The magnetization curve of the spin-1 Heisenberg two-leg ladder

Each cell n ∈ ℤ has spins aₙ and bₙ of length 1 (ħ = 1), and

H = H₀ − h Sᶻ_total, with H₀ = Σₙ [aₙ·aₙ₊₁ + bₙ·bₙ₊₁ + 1.5 aₙ·bₙ].

Bound M, the ground state's Sᶻ per cell, for h ≥ 0.

Bounds on energies, M and h are rounded outwards (lower ones down, upper ones up). Widths come from the printed bounds.

Let e(h) be the ground-state energy per cell. At h = 4.8, the translates of

K = 0.75 a₁·a₂ + 0.25 a₂·a₃ + b₁·b₂ + 0.5 a₁·b₁ + a₂·b₂ − 1.75 aᶻ₁ − 2.8 aᶻ₂ − 0.25 aᶻ₃ − 2 bᶻ₁ − 2.8 bᶻ₂

add up to H. The lowest sectors of K begin at −7.110 for total Sᶻ = 1 (45 states), −7.280 for 2 (30), −7.3394 for 3 (15) and −7.107 for 4 (5). So e(4.8) ≥ −7.340.

Below, L ≤ e comes in the same way from clusters of up to six spins, with the best added operator that cancels between translates. These are separate certificates, which are not printed, and L(4.8) = −7.197 improves on the bound from K. A matrix-product state with ⟨H₀⟩ ≤ ε and magnetization m (both rounded safely) gives e ≤ U = ε − hm, rounded up. Reversing all spins shows that M ≥ 0 for h > 0. A ground state at h is a trial state at h′, so (h′ − h)M ≤ U(h) − L(h′), and the best h′ on each side gives the last column. A cluster certificate proves M = 2 for h > 7.001.

h | ε | m | U | L | proved M
0 | −4.4521 | 0 | −4.4521 | −4.615 | within ±0.21
0.6 | −4.4176 | 0.0804 | −4.4658 | −4.628 | 0 to 0.35
1.2 | −4.2906 | 0.2207 | −4.5554 | −4.698 | 0 to 0.50
1.8 | −4.0618 | 0.373 | −4.7332 | −4.877 | 0.08 to 0.67
2.4 | −3.7256 | 0.5329 | −5.0045 | −5.144 | 0.25 to 0.81
3 | −3.2799 | 0.6979 | −5.3736 | −5.533 | 0.41 to 1.00
3.6 | −2.7233 | 0.8665 | −5.8427 | −5.971 | 0.58 to 1.13
4.2 | −2.0548 | 1.0379 | −6.4139 | −6.562 | 0.73 to 1.31
4.8 | −1.2684 | 1.2126 | −7.0888 | −7.197 | 0.93 to 1.46
5.4 | −0.359 | 1.3909 | −7.8698 | −7.992 | 1.12 to 1.61
6 | 0.6792 | 1.573 | −8.7588 | −8.834 | 1.30 to 1.79
6.6 | 1.8949 | 1.7658 | −9.7593 | −9.834 | 1.54 to 1.91
7.2 | 3.5 | 2 | −10.9 | −10.9 | 2

The trial magnetization rises at every step of this grid until it saturates.

At h = 3.6, the rows 2.4 and 4.8 give (−5.144 + 5.8427)/1.2 ≤ M ≤ (−5.8427 + 7.197)/1.2. That interval depends on the cluster (a run of sites in the order a₁, b₁, a₂, …) as follows. The row a₁…a₃ beats the −7.340 of K on the same cluster, because K has only simple weights and no other added operator.

best of up to three clusters of each length, by the sum of both L | L(2.4) | L(4.8) | M(3.6) | width, as a part of saturation | time
a₁…b₂ | −5.598 | −7.436 | 0.20 to 1.33 | 57% | 0.2 s
a₁…a₃ | −5.259 | −7.295 | 0.48 to 1.22 | 37% | 0.6 s
first table (up to 6 spins) | −5.144 | −7.197 | 0.58 to 1.13 | 28% | 3 s

The rounded table can't prove an exactly flat plateau, but it limits how wide one can be. A state of magnetization M has ⟨H₀⟩ ≥ L + hM for every row of the first table. To be a ground state it must lie at or below every trial energy, which is possible only between the fields listed here for chosen values of M.

M | ⟨H₀⟩ ≥ | lowest h | highest h
0 | −4.615 | 0 | (−4.2906 + 4.615)/0.2207 ≤ 1.47
1 | −2.362 | (−2.362 + 3.2799)/(1 − 0.6979) ≥ 3.03 | (−0.359 + 2.362)/(1.3909 − 1) ≤ 5.13